The mean square radius and kinetic energy of a valence electron in Hellmann's pseudopotential, for l = 2

One particle moves in the 3D continuum with H = −½∇² + V, where V = −1/r + 3 exp(−r/2)/r. Its lowest state with angular momentum l = 2 is ψ, with energy E₀. Enclose the mean square radius ⟨r²⟩ and the kinetic energy ⟨T⟩, using trial functions that are r² exp(−κr) times a polynomial of n terms. Bounds are rounded outwards. Widths are taken from the printed bounds; other table entries, intermediate steps and diagnostics use unrounded values.

The bound τ is rounded up, except where it multiplies another number. The table's energies E and the margin after “within” are rounded up too.

The core term is positive, so V ≥ −1/r, and the second l = 2 level is at least that Coulomb problem's, β = −1/32.

Take the radial trial function φ = (1 − 3r)g, with g = r² exp(−3r/8). Averages over the density g²r² are [rᵏ exp(−μr)] = (243/1310720)(k + 6)!/(3/4 + μ)^(k + 7). Hφ = hg, with h = 73/(8r) − 201/128 + 27r/128 + (3/r − 9) exp(−r/2). The squared norm is 1 − 56 + 896 = 841, while [(1 − 3r)h] ≈ 73/64 − 3705/128 + 735/16 − 63 + 2187/125000 − 0.5038848 + 4.232632 ≈ −41.1209 and [h²] ≈ 2.01519. So E ≈ −0.048895, which before rounding leaves the variance σ² ≈ 5.4316×10⁻⁶. By Temple and Eckart, φ's angle to ψ has tan θ ≤ τ = σ/(β − E) = 0.0023306/0.017645 ≈ 0.1321.

A small angle alone does not bound an unbounded A. But expanding ⟨ψ|A|φ⟩ about either state shows that their means differ by at most τ(Δ + Δ_ψ), where Δ and Δ_ψ are the standard deviations of A in φ and ψ. For A = r², φ has ⟨A⟩ = 1226624/7569 ≈ 162.1 and ⟨A²⟩ = 32256000/841, so Δ = 110.0. The gap limits ψ's spread: Aψ's excited part has the energy ½⟨A′²⟩, so Δ_ψ² ≤ ⟨A′²⟩/(2(β − E)) = 113.3⟨r²⟩. The unknown X = ⟨r²⟩ then obeys X ≤ 176.6 + 1.406√X, so X ≤ 196.3. From below, A ≥ 0 is enough (Weinhold): ⟨A⟩ ≥ ⟨ψ|A|φ⟩²/162.1 ≥ (162.1 − 0.1321×110.0)²/(162.1(1 + τ²)) ≈ 132.0.

Take A = T. For l = 2, the kinetic energy T obeys T/2 − 1/r ≥ −1/9, so T ≤ 2(H + 1/9). The error δ = φ − ψ cos θ has ‖δ‖² ≤ τ²/(1 + τ²) = 0.017146 and, by Temple, ⟨δ|H − E₀|δ⟩ = E − E₀ ≤ σ²/(β − E) = 0.000308. So ⟨δ|T|δ⟩ ≤ 2(0.000308 + 0.0171×0.06222) ≈ 0.00275. In φ, ⟨A⟩ = 4257/107648 ≈ 0.03955, and since √⟨A⟩ is a norm, cos θ √⟨A⟩ in ψ is within 0.0525 of 0.1989. That gives [0.0214, 0.0643].

Each row takes the round κ with the least τ, in a range set by a numerical estimate of ⟨r⟩, with round coefficients up to n = 2 and Ritz vectors beyond, all evaluated in exact rationals. The times leave out the search:
n | κ | ms | E | σ | τ | ⟨r²⟩ in φ | in ψ | ⟨T⟩ in φ | in ψ
1 | 1/5 | 0.3 | −0.0451251 | 0.00956 | 0.690 | 350.0 | [50, 768] | 0.02000 | [0.000, 0.211]
2 | 3/8 | 0.7 | −0.0488952 | 0.00233 | 0.133 | 162.1 | [132, 197] | 0.03955 | [0.0214, 0.0643]
3 | 3/8 | 2 | −0.0489983 | 0.00141 | 0.0797 | 175.8 | [156, 198] | 0.03651 | [0.0253, 0.0500]
4 | 1/3 | 4 | −0.0490132 | 0.00126 | 0.0712 | 179.1 | [160, 199] | 0.03629 | [0.0262, 0.0482]
6 | 2/5 | 5 | −0.0490145 | 0.000627 | 0.0354 | 179.0 | [169, 189] | 0.03630 | [0.0311, 0.0420]
8 | 2/5 | 7 | −0.0490148 | 7.83×10⁻⁵ | 0.00441 | 179.0 | [177.9, 180.3] | 0.03630 | [0.0356, 0.0370]
12 | 1/2 | 18 | −0.0490149 | 3.20×10⁻⁶ | 0.000180 | 179.025 | [178.979, 179.073] | 0.036303 | [0.036275, 0.036331]

The last intervals are 0.053% and 0.15% of their middles wide. Finite differences (uncertified) give ⟨r²⟩ = 179.0 and ⟨T⟩ = 0.03630, and the rest of the spectrum from −0.0282, so β keeps 85% of the gap. The worked φ's true tan θ is 0.072, against 0.14. For ⟨r²⟩, the true Δ_ψ is 126, against the last row's bound of 142.